Two electrons in a box with a barrier, in one dimension

Two electrons (ħ = m = 1) move in the continuum between hard walls at x = ±5, in the potential v(x) = 0.5χ[−0.25, 0.25], where χ is 1 on its interval and 0 elsewhere. They have the softened Coulomb repulsion w(r) = 0.5/√(r² + 0.0625). E is the lowest singlet, and E′ the lowest triplet.

Bounds, including those on w, one-electron levels and Onsager's cost, are rounded outwards (lower ones down, upper ones up). Tabulated gaps come from the printed numbers.

The lowest one-electron levels are:
orbital | free wavenumber | energy to first order in v | certified at least
1 | (1/10)π | 0.049 + 0.050 | 0.089
2 | (1/5)π | 0.197 + 0.0004 | 0.197
3 | (3/10)π | 0.444 + 0.049 | 0.492
4 | (2/5)π | 0.790 + 0.002 | 0.791
Dropping w gives E ≥ 2 × 0.089 = 0.178, and w ≥ w(10) ≥ 0.049 raises that to 0.227.

Onsager: w is positive definite, so the two electrons with countercharges 0.4 and 0.4 at −2.25 and 2.25 have energy ≥ 0, self-terms included. In place of their repulsion, v gains 0.4w(|x + 2.25|) + 0.4w(|x − 2.25|), at a cost of ½(2 + 0.4² + 0.4²)w(0) + 0.16w(4.5) ≤ 2.338. The new levels give E ≥ 2 × 0.405 − 2.338 = −1.528, worse than dropping w.

A preliminary trial state gives E ≤ 0.42. Bazley's inequality w ≥ P[P(w + c)⁻¹P]⁻¹P − c holds for any projection P and shift c > 0. If P keeps the orbital products with energy under the cutoff 0.42 + c, all others stay at or above 0.42, and a finite matrix gives the bound. For the orbitals (1,1) alone, ⟨w⟩ ≈ 0.433 would become 1/2.140 − 0.2 ≈ 0.267 at c = 0.2. The cutoff 0.62 keeps (1,1), (1,2), (1,3) and (2,2), where 1/(w + 0.2) ≈ [[2.140, 0, 0.367, −0.684], [0, 1.643, 0, 0], [0.367, 0, 2.030, −0.566], [−0.684, 0, −0.566, 2.337]]. From unrounded entries and orbital energies, H becomes [[0.5012, 0, −0.0553, 0.1392], [0, 0.6964, 0, 0], [−0.0553, 0, 0.9171, 0.1132], [0.1392, 0, 0.1132, 0.6916]], which gives 0.406. The best trial state's main configurations in the first eight orbitals have these uncertified weights.
orbitals | energy | in that matrix's lowest state | in the best trial state
(1,1) | 2 × 0.089 = 0.178 | 0.7159 | 0.6644
(2,2) | 2 × 0.197 = 0.394 | 0.2435 | 0.2824
(1,3) | 0.089 + 0.492 = 0.581 | 0.0405 | 0.0502
(3,3) | 2 × 0.492 = 0.984 | left out | 0.0019
(2,4) | 0.197 + 0.791 = 0.988 | left out | 0.0005
(4,4) | 2 × 0.791 = 1.582 | left out | 0.0003
all others | – | 0.0001 | 0.0003

Rayleigh–Ritz gives upper bounds, and gaps are relative to w's effect, 0.234.
c | cutoff | states | lower | upper | gap | time
0.2 | 0.62 | 4 | 0.4068 | 0.4150 | 3.5% | 30 ms
1 | 1.42 | 10 | 0.4104 | 0.4129 | 1.1% | 30 ms
3 | 3.42 | 26 | 0.41134 | 0.41197 | 0.27% | 40 ms
10 | 10.42 | 81 | 0.411591 | 0.411660 | 0.029% | 50 ms
30 | 30.42 | 238 | 0.4116182 | 0.4116267 | 0.0036% | 90 ms
So 0.4116182 ≤ E ≤ 0.4116267. Even without w, the enclosures of the orbital energies would leave a gap of 5.8×10⁻⁶. The trial state has ⟨w⟩ ≈ 0.147 and largest natural occupations 1.4226, 0.5658, 0.0108, 0.0006.

The same method encloses the other state.
state | bound without w | main orbitals and weight | lower | upper | minus E
lowest triplet | 0.286 | (1,2), 98% | 0.423150 | 0.423162 | [0.0115233, 0.0115438]

Other repulsions give:
w | E | E′ − E
0.05/√(r² + 0.0625) | [0.21962, 0.21964] | [0.08247, 0.08251]
0.125/√(r² + 0.0625) | [0.26765, 0.26767] | [0.05563, 0.05566]
0.25/√(r² + 0.0625) | [0.32697, 0.32699] | [0.03063, 0.03066]
0.75/√(r² + 0.0625) | [0.48015, 0.48017] | [0.00517, 0.00521]